Bazley's bounds for two electrons on a sphere around a magnetic monopole, with screened Coulomb repulsion

Two electrons on a sphere that is pierced evenly by five flux quanta have H = ½(π₁² + π₂²) + V, with V = 10/(0.25r + r³) along the chord r, for unit radius. The π are kinetic momenta, every Landau level is kept, and there is no Zeeman term. E is the lowest level with total angular momentum 0, whose states are spatially antisymmetric.

Bounds are rounded outwards (lower ones down, upper ones up). Gaps come from the printed numbers.

Write the state as f(r) times the free state in the lowest Landau level. On f, H = 5/2 + K + V, and means ⟨…⟩ have the weight r¹¹ on [0, 2]. Here Krᵏ = ¼k(k + 12) rᵏ − k(k + 10) rᵏ⁻², so Kr² = −24 + 7r² and Kr⁴ = −56r² + 16r⁴. ⟨Krᵏ⟩ = 0 and ⟨r⟩ = 24/13 give ⟨r²⟩ = 24/7, ⟨r³⟩ = 32/5, ⟨r⁴⟩ = 12, ⟨r⁵⟩ = 384/17, ⟨r⁶⟩ = 128/3, ⟨r⁷⟩ = 1536/19, ⟨r⁸⟩ = 768/5, ⟨r⁹⟩ = 2048/7 and ⟨r¹¹⟩ = 24576/23.

K has eigenfunctions f₀ = 1, f₁ = 1 − (7/24)r² and f₂ = 1 − (2/3)r² + (3/28)r⁴, at 0, 7 and 16, and ⟨f₁²⟩ = ⟨1 − (7/12)r² + (49/576)r⁴⟩ = 1 − 2 + 49/48 = 1/48 and ⟨f₂²⟩ = ⟨1 − (4/3)r² + (83/126)r⁴ − (1/7)r⁶ + (9/784)r⁸⟩ = 1 − 32/7 + 166/21 − 128/21 + 432/245 = 1/735. If P projects on the first n, Schwarz's inequality gives Bazley's V ≥ P(PV⁻¹P)⁻¹P. K plus this smaller operator is an n × n matrix with all other levels untouched, so its levels are lower bounds. V⁻¹ = (0.25r + r³)/10 needs
⟨f₀|0.25r + r³|f₀⟩ = ⟨(1/4)r + r³⟩ = 6/13 + 32/5 = 446/65
⟨f₀|0.25r + r³|f₁⟩ = ⟨(1/4)r + (89/96)r³ − (7/24)r⁵⟩ = 6/13 + 89/15 − 112/17 = −641/3315
⟨f₁|0.25r + r³|f₁⟩ = ⟨(1/4)r + (41/48)r³ − (1295/2304)r⁵ + (49/576)r⁷⟩ = 6/13 + 82/15 − 1295/102 + 392/57 = 13771/125970
⟨f₀|0.25r + r³|f₂⟩ = ⟨(1/4)r + (5/6)r³ − (215/336)r⁵ + (3/28)r⁷⟩ = 6/13 + 16/3 − 1720/119 + 1152/133 = 242/88179
⟨f₁|0.25r + r³|f₂⟩ = ⟨(1/4)r + (73/96)r³ − (445/504)r⁵ + (2369/8064)r⁷ − (1/32)r⁹⟩ = 6/13 + 73/15 − 7120/357 + 9476/399 − 64/7 = −583/62985
⟨f₂|0.25r + r³|f₂⟩ = ⟨(1/4)r + (2/3)r³ − (589/504)r⁵ + (157/252)r⁷ − (439/3136)r⁹ + (9/784)r¹¹⟩ = 3123454/496888665.
Normalized, V⁻¹ ≈ [[0.6862, −0.1340, 0.007440], [−0.1340, 0.5247, −0.1739], [0.007440, −0.1739, 0.4620]], which is inverted before rounding.
n = 1 gives the level 10/(446/65) ≈ 1.457 < 7, so E − 5/2 ≥ 1.457.
For n = 2, inverting and adding K gives [[1.534, 0.392], [0.392, 9.006]], with lowest eigenvalue 5.27 − √(3.736² + 0.392²) ≈ 1.513 < 16, so E − 5/2 ≥ 1.513.
For n = 3, inverting and adding K gives [[1.5418, 0.4403, 0.1409], [0.4403, 9.3029, 0.8595], [0.1409, 0.8595, 18.4856]], with lowest eigenvalue 1.516 < 27, so E − 5/2 ≥ 1.516.

Rayleigh–Ritz in the same functions gives upper bounds. Here are the bounds on E − 5/2, with gaps relative to V's shift of this level, about 1.52.
n | lower | upper | gap
1 | 1.457 | 1.544 | 5.7%
2 | 1.5133 | 1.5176 | 0.28%
4 | 1.516715 | 1.516764 | 0.0032%
8 | 1.516756911 | 1.516756981 | 4.6×10⁻⁶%
16 | 1.51675697436 | 1.51675697438 | 1.3×10⁻⁹%
Even functions miss the cusp f′(0)/f(0) = 40/11. Altogether 4.01675697436 ≤ E ≤ 4.01675697438.